Three proposed lower bounds for 4 electrons (2 up, 2 down) in a 3D trap

In the 3D continuum and in oscillator units, 4 electrons (2 up, 2 down) have H = Σ (pᵢ² + rᵢ²)/2 + Σ 3/(2rᵢⱼ), with six pairs. E is the lowest energy.
Test these claims.
(a) The ground state without repulsion, at 8, has a mean rᵢⱼ² of 13/3. By Jensen's inequality E ≥ 8 + 9/√(13/3).
(b) Add a neutralizing ball of radius 2.5. The field's energy is positive, so Σ 1/rᵢⱼ ≥ 0.9·4²/2.5 − Σ rᵢⱼ²/(2·2.5³), and E ≥ 3/2 + (13/2)·√(1 − 6/2.5³) + 21.6/2.5.
(c) Use 1/r ≥ 3/(2·2.5) − r²/(2·2.5³). An antisymmetric state of 4 fermions needs 3 quanta, so E ≥ 3/2 + (15/2)·√(1 − 6/2.5³) + 13.5/2.5.

Final and intermediate bounds are rounded outwards (lower ones down, upper ones up) unless marked otherwise, with their coefficients rounded in the safe direction. The gap comes from the printed bounds.

1. A determinant. Fill the unit oscillator's orbitals, labelled by Cartesian quanta: (0,0,0) (1,0,0) for spin up; (0,0,0) (0,1,0) for spin down. The pair distribution follows from the form factors ⟨a|e^(ik·r)|b⟩, quoted without e^(−x/2), where x = k²/2. Each mode contributes the Laguerre polynomial Lₙ(y) on the diagonal, and the squared modulus (m!/n!)y^(n−m)[Lₘ^(n−m)(y)]² between m < n quanta, with y half the square of that component of k. The squared form factors between different orbitals average to x/3 for (0,0,0)(1,0,0), (0,0,0)(0,1,0).
Averaged over directions, the square of the diagonal form factors' sum is 16 − 16x/3 + 8x²/15.
Exchange removes the sum of all squared moduli, 2 + x²/5 (spin up) and 2 + x²/5 (spin down).
Halving the rest, Σ⟨e^(ik·rᵢⱼ)⟩ = (6 − 8x/3 + x²/15)e^(−x). By Fourier transformation, xʲe^(−x) adds to ⟨rˢ⟩ the Gaussian's value times (−s/2)(1 − s/2)…(j − 1 − s/2).
In Σ⟨1/rᵢⱼ⟩ the powers of x count as 1, 1/2, 3/4 times √(2/π), which gives (6 − 4/3 + 0.05)·√(2/π) ≤ 3.7634.
No particle can lose a quantum, so the centre of mass is in its ground state, and the relative motion has the oscillator energy 2 + 9/2 = 13/2, half of it kinetic.

2. The upper bound. Stretching only the relative coordinates by t gives ⟨H⟩ ≤ 3/2 + 13/(4t²) + 13t²/4 + 5.6451/t. At t = 1.2, E ≤ 13.142.

3. A bound that holds. 1/r is convex in r², so 1/r ≥ 3/(2d) − r²/(2d³) for any d > 0, which leaves a solvable oscillator. The sum of rᵢⱼ² is the particle number times the sum of squared distances from the centre of mass, so only the relative modes soften, to a frequency Ω. Here Ω² = 1 − 6/d³ and the constant is 13.5/d. Filling shells, the relative modes give at least (13/2)Ω. At and near the optimized d:
d = 2.2: Ω = √(1 − 6/2.2³) ≥ 0.6606 and E ≥ 3/2 + (13/2)·0.6606 + 13.5/2.2 ≥ 11.930
d = 2.4: Ω = √(1 − 6/2.4³) ≥ 0.7523 and E ≥ 3/2 + (13/2)·0.7523 + 13.5/2.4 ≥ 12.014
d = 3: Ω = √(1 − 6/3³) ≥ 0.8819 and E ≥ 3/2 + (13/2)·0.8819 + 13.5/3 ≥ 11.732

4. The claims.
(a) comes to about 12.323, which the bounds here don't decide. The argument fails. Jensen's inequality needs the mean rᵢⱼ² of the interacting state, which is free to expand.
(b) comes to 15.241 (rounded down), and is false: the trial state lies at least 2.099 below it. The field's energy includes each electron's own, which has to be made finite by smearing and then subtracted. With balls, that takes off at least 0.9·4^(4/3)/2.5.
(c) comes to about 12.786, which the bounds here don't decide. The argument fails. The spatial function is antisymmetric only within the 2 up and the 2 down, which needs two quanta.

Result: 12.014 ≤ E ≤ 13.142. The gap is 21.9% of the trial energy's rise above the free level, 13.142 − 8 = 5.142.